Free energy of the hard-core lattice gas on the prismatic pentagonal lattice with two types of bond

The infinite prismatic pentagonal lattice has sites A, B and C in each cell (x,y). With a bare letter meaning cell 0, the bonds of type 1 are the translates of A–B, A–B(−1,0) and C–C(1,0); those of type 2 are the translates of A–C(0,−1) and B–C. Each site holds n = 0 or 1 particles. The Boltzmann weight has a factor (1 − nᵢnⱼ) for each bond of type 1, (1/2)^(nᵢnⱼ) for each bond of type 2 and 3^nᵢ for each site. Z sums these weights on a box of N sites with free boundaries. Bound p = lim (ln Z)/N, which is −βf per site.

Bounds are rounded outwards (lower ones down, upper ones up). Gaps and percentages come from the printed numbers.

Label sublattices by x mod 2, and give the states 0, 1 independent probabilities (1, 0) on A and C₀; (1/4, 3/4) on B₀; (1/3, 2/3) on B₁ and C₁, which breaks no exclusion. By Gibbs–Bogoliubov, p is at least any state's entropy plus its mean log weight, here 0.3059 + (2/27) ln(1/2) + (25/72) ln 3, so p ≥ 0.6360.

Order the sites by y, then x, then letter, and write the weight as a product of one factor W per site, which depends on that site and on a few earlier ones, its shield. Summing over the last site turns its W into a number R(shield), and so on backwards, so each site multiplies Z by between min R and max R. Moving a positive factor from some sites in one W to their translates in another leaves p unchanged, and can make R more even. Each site is numbered 0, and its shield 1, 2, … is the first k of its list, but always includes those before the semicolon, with which it interacts.
A: B(−1,0), C(0,−1); C(−1,0), C(1,−1), C(2,−1), C(3,−1), C(4,−1), C(−2,0), C(5,−1), C(6,−1), C(−3,0), C(7,−1)
B: A; C(−1,0), C(1,−1), C(2,−1), C(3,−1), C(4,−1), C(−2,0), C(5,−1), C(6,−1), C(−3,0), C(7,−1), C(−4,0)
C: B, C(−1,0); C(2,−1), C(1,−1), C(3,−1), C(4,−1), C(−2,0), C(5,−1), C(−3,0), C(6,−1), C(7,−1), C(−4,0)
States that break an exclusion within the shield cannot occur, and are left out.

With nothing moved, only the sites that interact with site 0 matter.
A: W = (1 − n₀n₁) · (1/2)^(n₀n₂) · 3^n₀, so R(00) = 1 + 3 = 4, R(01) = 1 + 3/2 = 5/2, R(10) = R(11) = 1.
B: W = (1 − n₀n₁) · 3^n₀, so R(0) = 1 + 3 = 4, R(1) = 1.
C: W = (1 − n₀n₂) · (1/2)^(n₀n₁) · 3^n₀, so R(00) = 1 + 3 = 4, R(01) = R(11) = 1, R(10) = 1 + 3/2 = 5/2.
Hence 1 × 1 × 1 ≤ e^(3p) ≤ 4 × 4 × 4, and 0.000 ≤ p ≤ 1.387.

At k = 1, move factors from 1 of A to 0 of B; 2 of A to 0 of C; 1 of B to 0 of A; 1 of C to 0 of B and 2 of C to 0 of C.
A: W = (1 − n₀n₁) · (1/2)^(n₀n₂) · 3^n₀ · (35/18)^n₁ · (13/11)^n₂ · (10/23)^n₀, so R(00) = 1 + 30/23 = 53/23, R(01) = 13/11 + 195/253 = 494/253, R(10) = 35/18, R(11) = 455/198.
B: W = (1 − n₀n₁) · 3^n₀ · (18/35)^n₀ · (23/10)^n₁ · (11/13)^n₀, so R(0) = 1 + 594/455 = 1049/455, R(1) = 23/10.
C: W = (1 − n₀n₂) · (1/2)^(n₀n₁) · 3^n₀ · (11/13)^(n₀ − n₁) · (18/35)^(n₀ − n₂), so R(00) = 1 + 594/455 = 1049/455, R(01) = 35/18, R(10) = 13/11 + 27/35 = 752/385, R(11) = 455/198.
Hence 35/18 × 23/10 × 35/18 ≤ e^(3p) ≤ 53/23 × 1049/455 × 1049/455, and 0.720 ≤ p ≤ 0.836.

At k = 3, move factors from 1 of A to 0 of B; 2 of A to 0 of C; 1 of B to 0 of A; 3 of B to 0 of C; 1 of C to 0 of B; 2 of C to 0 of C and 1,2 of A to 0,3 of B.
A: W = (1 − n₀n₁) · (1/2)^(n₀n₂) · 3^n₀ · (16/7)^n₁ · (7/5)^(−n₁n₂ + n₂) · (3/7)^n₀, so R(010) = R(011) = 7/5 + 9/10 = 23/10, and otherwise R = 16/7.
B: W = (1 − n₀n₁) · 3^n₀ · (7/16)^n₀ · (7/3)^n₁ · (10/11)^n₃ · (17/20)^n₀ · (7/5)^(n₀n₃), so R(000) = R(010) = 1 + 1.116 = 2.116, R(001) = R(011) = 0.909 + 1.420 = 2.329, R(100) = R(110) = 2.333, R(101) = R(111) = 2.121.
C: W = (1 − n₀n₂) · (1/2)^(n₀n₁) · 3^n₀ · (5/7)^n₀ · (11/10)^n₀ · (20/17)^n₁ · (10/19)^(n₀ − n₂), so R(000) = R(001) = 1 + 1.241 = 2.241, R(010) = R(011) = 1.900, R(100) = R(101) = 1.176 + 0.730 = 1.906, R(110) = R(111) = 2.235.
Hence, rounding outwards, 16/7 × 2.115 × 1.900 ≤ e^(3p) ≤ 23/10 × 2.334 × 2.241, and 0.739 ≤ p ≤ 0.830.

Next, arbitrary moved factors are optimized for each side separately, the lower one by a local search. The upper bound is then the Markov entropy decomposition, which replaces the entropy per site by that of a site given its shield. Gaps are relative to Δ ≈ 0.784, the midpoint of the best bounds.
k | shield states | p ≥ | p ≤ | gap/Δ | time
1 | 10 | 0.761 | 0.835 | 9.4% | 0.06 s
2 | 12 | 0.761 | 0.818 | 7.3% | 0.05 s
3 | 24 | 0.770 | 0.794 | 3.1% | 0.06 s
4 | 36 | 0.7821 | 0.7858 | 0.47% | 0.07 s
6 | 96 | 0.78343 | 0.78418 | 0.096% | 0.08 s
8 | 234 | 0.78365 | 0.78382 | 0.022% | 0.1 s
10 | 624 | 0.783705 | 0.783756 | 0.0065% | 0.4 s
12 | 1,638 | 0.783722 | 0.783737 | 0.0019% | 5 s

Adding C(1,−1) for A, C(2,−1) for B and C(1,−1) for C at k = 4 divides the gap by 6.5, while adding C(−1,0) for B at k = 2 removes 23% of it. The Bethe approximation, 0.7855, lies 0.22% of Δ above the best upper bound. At k = 8, the upper bound is 1.387 with nothing moved, 0.8342 with one-site factors, 0.78470 with pairs and 0.78382 with triples, as with all factors.

The local distribution that attains the k = 12 upper bound has, uncertified, ⟨nᵢnⱼ⟩ = 0.088 on type 2 and ⟨nᵢ⟩ = 0.340, against 0.111 and 0.347 in the product state. With the weight 3^(nᵢ) changed to w^(nᵢ), w = 300/101 gives p ≤ 0.780358 and w = 303/100 gives p ≤ 0.787122. As p is convex in ln w, with slope ⟨nᵢ⟩, chords to p ≥ 0.783722 prove 0.3380 ≤ ⟨nᵢ⟩ ≤ 0.3417, averaged over sites.